Dicke model of 5 qubits with a direct dipole coupling

N = 5 qubits with Pauli matrices X, Y, Z couple to an untruncated mode through q = a + a† and y = ΣXᵢ/√N. In units of a's quantum,
H = a†a + 0.75ΣZᵢ + 0.4qy − 0.1y².
Enclose the ground energy E over all spin sectors, and ⟨q²⟩.

Bounds and percentage ranges are rounded outwards (lower ends down, upper ends up), and product states' energies are rounded up. Gaps and percentage errors come from the printed numbers.

With |A|² = A†A, a†a = |a − a†|²/4 + q²/4 − 1/2, so the commuting coordinates x = (q, y) have the potential xᵀKx/4, with K = [1, 0.8; 0.8, −0.4]. The qubits' splitting is Δ = 1.5. If their total spin were an oscillator (Holstein–Primakoff), the squared frequencies would be the eigenvalues of diag(1, 1.5)(K + diag(0, 1.5)), so z² − 2.65z + 0.69 = 0 and z ≈ 0.293, 2.36. The unrounded roots estimate E as (Σ√z − 2.5)/2 − 3.75 ≈ −3.9618. A product state with ⟨X⟩ = 0, and each mode in its best Gaussian state, gives E ≤ −3.8500. Ritz's method on 486 permutation-symmetric states about it gives E ≤ −3.9454, a gain of C ≈ 0.0954.

From below, subtract |A|²/4 for one operator A on each mode and each qubit, as if the ground state were a Gaussian in x.
For a: A = (a − a†) + 0.898q + 0.374y. Its commutator leaves (0.898 − 1)/2 = −0.051.
For a qubit: A = −icY + 1.288(X − y/√5) + (0.439q + 1.057y)/√5. Its own X has the weight 1.288 + (1.057 − 1.288)/5 = 1.2418, so c = 1.5/1.2418 ≈ 1.20792 makes the commutator supply 0.75Z. In the sum over the group, Σ(X − y/√N)² = N − y² and its cross terms cancel, so the group costs 5(c² + 1.288²)/4 ≤ 3.8976.
Let W's rows be the linear forms in x that end each A. What is left of K is
K + diag(0, 1.288²) − WᵀW = [0.000875, 0.000125; 0.000125, 0.001819].
That is positive semidefinite, with the nonzero pivots 8.8e-4, 0.0018, so E ≥ −0.051 − 3.8976 = −3.9486.

With more digits, and with parts of W left out:
restriction | lower bound | gap/C | time
no x in the mode's A (adiabatic) | −4.356 | 4.3 | 10 ms
W diagonal | −4.384 | 4.6 | 10 ms
no q in the qubits' A | −4.056 | 1.2 | 10 ms
no y in the mode's A | −4.010 | 0.68 | 10 ms
no restriction | −3.9477 | 0.024 | 10 ms
The oscillator estimate is too low by 14% to 18% of C.

Re-optimized squares give H + 0.05q² ≥ −3.8858 and H − 0.05q² ≥ −4.023. Subtracting E ≤ −3.9454 and dividing shows 1.192 ≤ ⟨q²⟩ ≤ 1.552 in the ground state, where a's vacuum has 1.

With one thing changed, and C taken afresh in each row:
change | product state's ⟨X⟩ | its energy | oscillator estimate | E | gap/C
mode–qubit couplings × 0.25 | 0 | −3.850000 | −3.862909 | [−3.860658, −3.860634] | 0.0023
× 0.5 | 0 | −3.85000 | −3.87919 | [−3.87579, −3.87566] | 0.0051
× 0.75 | 0 | −3.85000 | −3.90946 | [−3.90321, −3.90264] | 0.011
× 1.5 | 0.523 | −3.898 | unstable | [−4.163, −4.124] | 0.17
× 2 | 0.854 | −4.676 | unstable | [−4.929, −4.750] | 2.4
each N × 4 | 0 | −15.1000 | −15.2118 | [−15.2077, −15.2066] | 0.010
each N × 20 | 0 | −75.10000 | −75.21181 | [−75.21094, −75.21067] | 0.0024